The two lowest ¹S levels of O⁶⁺, with the nucleus screened at κ = 1

Two electrons move in continuous space around a fixed nucleus of charge 8. In atomic units,
H = p₁²/2 + p₂²/2 − 8exp(−r₁)/r₁ − 8exp(−r₂)/r₂ + 1/r₁₂.
The ¹S sector has L = 0, even parity and symmetry in the positions of 1 and 2. Its continuum starts at E∞, the screened 1s energy of O⁷⁺. Enclose its lowest levels E₁ ≤ E₂, relative to the binding energies Bₖ = E∞ − Eₖ, taking the bound on E₃ from a homotopy.

Bounds and the final ranges are rounded outwards (lower ends down, upper ends up). Gaps and shortfalls come from the printed numbers, unless stated otherwise.

The start. Dropping 1/r₁₂ leaves H(0), two electrons in −8exp(−r)/r. Counting nodes in interval arithmetic gives −24.69623810 ≤ E∞ ≤ −24.69623809. Every other orbital lies above −2.5, and twice that exceeds E∞, so below E∞ one electron stays in 1s. Screening raises a level by between 0 and 8:
orbital | Coulomb | screened ≥ | Coulomb + 8
1s | −32.0000 | −24.6963 | −24.0000
2s | −8.0000 | −2.4027 | 0
There is no 3s level below −0.03.
Adding E∞, the lowest ¹S levels of H(0) are at least −49.3926 (1s²), −27.0990 (1s2s) and −24.7263 (all the rest).

The homotopy. H(t) = H(0) + t/r₁₂ increases with t, so E₃ ≥ −24.7263, which is H(0)'s bound, holds at t = 1 too, with no intermediate step.

Temple and Lehmann. Take the bound on E₃ as ρ = −24.7263. No level lies between E₂ and ρ, so (H − E₂)(H + 24.7263) ≥ 0. Any ψ with ⟨H⟩ < −24.7263 and variance σ² then gives E₂ ≥ ⟨H⟩ − σ²/(−24.7263 − ⟨H⟩). Temple's bound uses the second Rayleigh–Ritz function, and Lehmann's the function that maximizes the right-hand side, among
ψ = P(Ω) exp(−8r₁ − 3.5r₂) + P(Ω − 2) exp(−12r₁ − 12r₂) + (1 ↔ 2),
where each P(n) is any polynomial of degree n in r₁, r₂, r₁₂ (absent for n < 0). The table gives the Ritz upper bound, that function's variance, the two lower bounds, and the gap from Lehmann to Ritz.
Ω | terms | Ritz | σ² | Temple | Lehmann | gap/B₂ | seconds
1 | 4 | −25.469 | 3.21 | −29.8 | −28.7 | 3.5 | 0.01
2 | 11 | −25.581 | 1.83 | −27.8 | −26.28 | 0.76 | 0.03
3 | 23 | −25.610 | 0.360 | −26.02 | −25.697 | 0.095 | 0.06
4 | 42 | −25.6133 | 0.0371 | −25.656 | −25.624 | 0.012 | 0.2
5 | 69 | −25.61359 | 0.00760 | −25.6222 | −25.6151 | 0.0016 | 0.4
6 | 106 | −25.613629 | 8.18e-4 | −25.61456 | −25.61387 | 2.6e-4 | 1
7 | 154 | −25.613633 | 1.82e-4 | −25.61384 | −25.613697 | 7.0e-5 | 3
At Ω = 2, by the unrounded values, Lehmann gives up about 0.014 in ⟨H⟩ to cut σ² from 1.83 to 0.591. Interval arithmetic certifies −25.613697 ≤ E₂ ≤ −25.613633, and the upper bound gives the scale B₂ ≈ 0.9174.

A certificate of 9 terms:
ψ = (1 − 3.7r₂ − 0.66r₁²r₁₂ − r₂⁴) exp(−8r₁ − 3.5r₂) + (0.19 + 0.53r₂ + 0.56r₁₂ + 6.5r₂r₁₂ − 1.5r₁₂²) exp(−12r₁ − 12r₂) + (1 ↔ 2)
has ⟨H⟩ ≈ −25.606 and σ² ≈ 0.183. Subtracting 0.183/0.8797 gives E₂ ≥ −25.82, which is 0.22 B₂ short of the upper bound. Refitting without each term in turn, with unrounded coefficients, multiplies the shortfall by 62, 93, 2.8, 5.0, 3.6, 1.1, 2.0, 1.8, 1.4.

Where the slack in E₂ is. By quadrature, each range of the larger distance holds these shares of the Ritz function's probability and variance:
max(r₁, r₂) | probability at Ω = 6 | σ² at Ω = 2 | σ² at Ω = 6
below 0.06 | < 0.1% | 28.5% | 41.7%
0.06 to 0.3 | 4.5% | 51.2% | 37.1%
0.3 to 1 | 49.2% | 13.4% | 12.3%
1 to 3 | 46.1% | 6.9% | 7.3%
above 3 | 0.2% | < 0.1% | 1.6%

Level 1. The lower bound on E₂, rounded down, now serves as ρ = −25.7, with
ψ = P(Ω) exp(−8r₁ − 8r₂) + P(Ω − 2) exp(−18r₁ − 18r₂) + (1 ↔ 2).
Ω | terms | Ritz | σ² | Temple | Lehmann | gap/B₁ | seconds
0 | 1 | −44.38 | 20.1 | −45.5 | −45.5 | 0.056 | 0.01
1 | 3 | −44.59 | 5.26 | −44.87 | −44.70 | 0.0055 | 0.01
2 | 8 | −44.6124 | 0.430 | −44.636 | −44.625 | 6.3e-4 | 0.04
3 | 16 | −44.61289 | 0.0976 | −44.6181 | −44.6160 | 1.6e-4 | 0.07
5 | 47 | −44.613023 | 0.00305 | −44.61319 | −44.613123 | 5.0e-6 | 0.3
7 | 104 | −44.6130260 | 1.01e-4 | −44.6130314 | −44.6130290 | 1.5e-7 | 1
So −44.6130290 ≤ E₁ ≤ −44.6130260, and the upper bound gives the scale B₁ ≈ 19.92.

A certificate of 8 terms:
ψ = (1 + 0.4r₁₂ + 2r₂² − 0.67r₁r₂ + 1.2r₂r₁₂ − 0.83r₁₂² − 2.2r₂²r₁₂ + 0.64r₁₂³) exp(−8r₁ − 8r₂) + (1 ↔ 2)
has ⟨H⟩ ≈ −44.60995 and σ² ≈ 0.159. Subtracting 0.159/18.90995 gives E₁ ≥ −44.6184, which is 2.7e-4 B₁ short of the upper bound. Refitted without each term in turn, the shortfall grows by factors of 1900, 26, 11, 3.5, 2.9, 6.8, 1.8, 2.3.

Uncertified moments of three trial functions for E₁, where a cusp is the mean logarithmic slope of ψ at contact:
function | Ritz, Ω = 2 | Lehmann, Ω = 2 | Ritz, Ω = 7
⟨r₁⟩ = ⟨r₂⟩ | 0.1999 | 0.2001 | 0.1999
⟨r₁₂⟩ | 0.2953 | 0.2952 | 0.2953
⟨1/r₁₂⟩ | 4.622 | 4.618 | 4.621
cusp in r₁ (Kato's value: −8) | −7.984 | −8.004 | −8.000
cusp in r₁₂ (Kato's value: 0.5) | 0.386 | 0.448 | 0.498

What follows. One unit of energy is about 27.211 eV, and the approximate values come from the lower ends. The last 2 columns show how far each lower bound falls short of the best upper one, divided by that level's scale.
k | Bₖ | ≈ Bₖ in eV | H(0) | Lehmann
1 | 19.9167879 to 19.9167910 | 542 | 0.24 | 1.5e-7
2 | 0.917394 to 0.917459 | 25.0 | 1.6 | 7.0e-5
Any third ¹S level is bound by at most 0.031.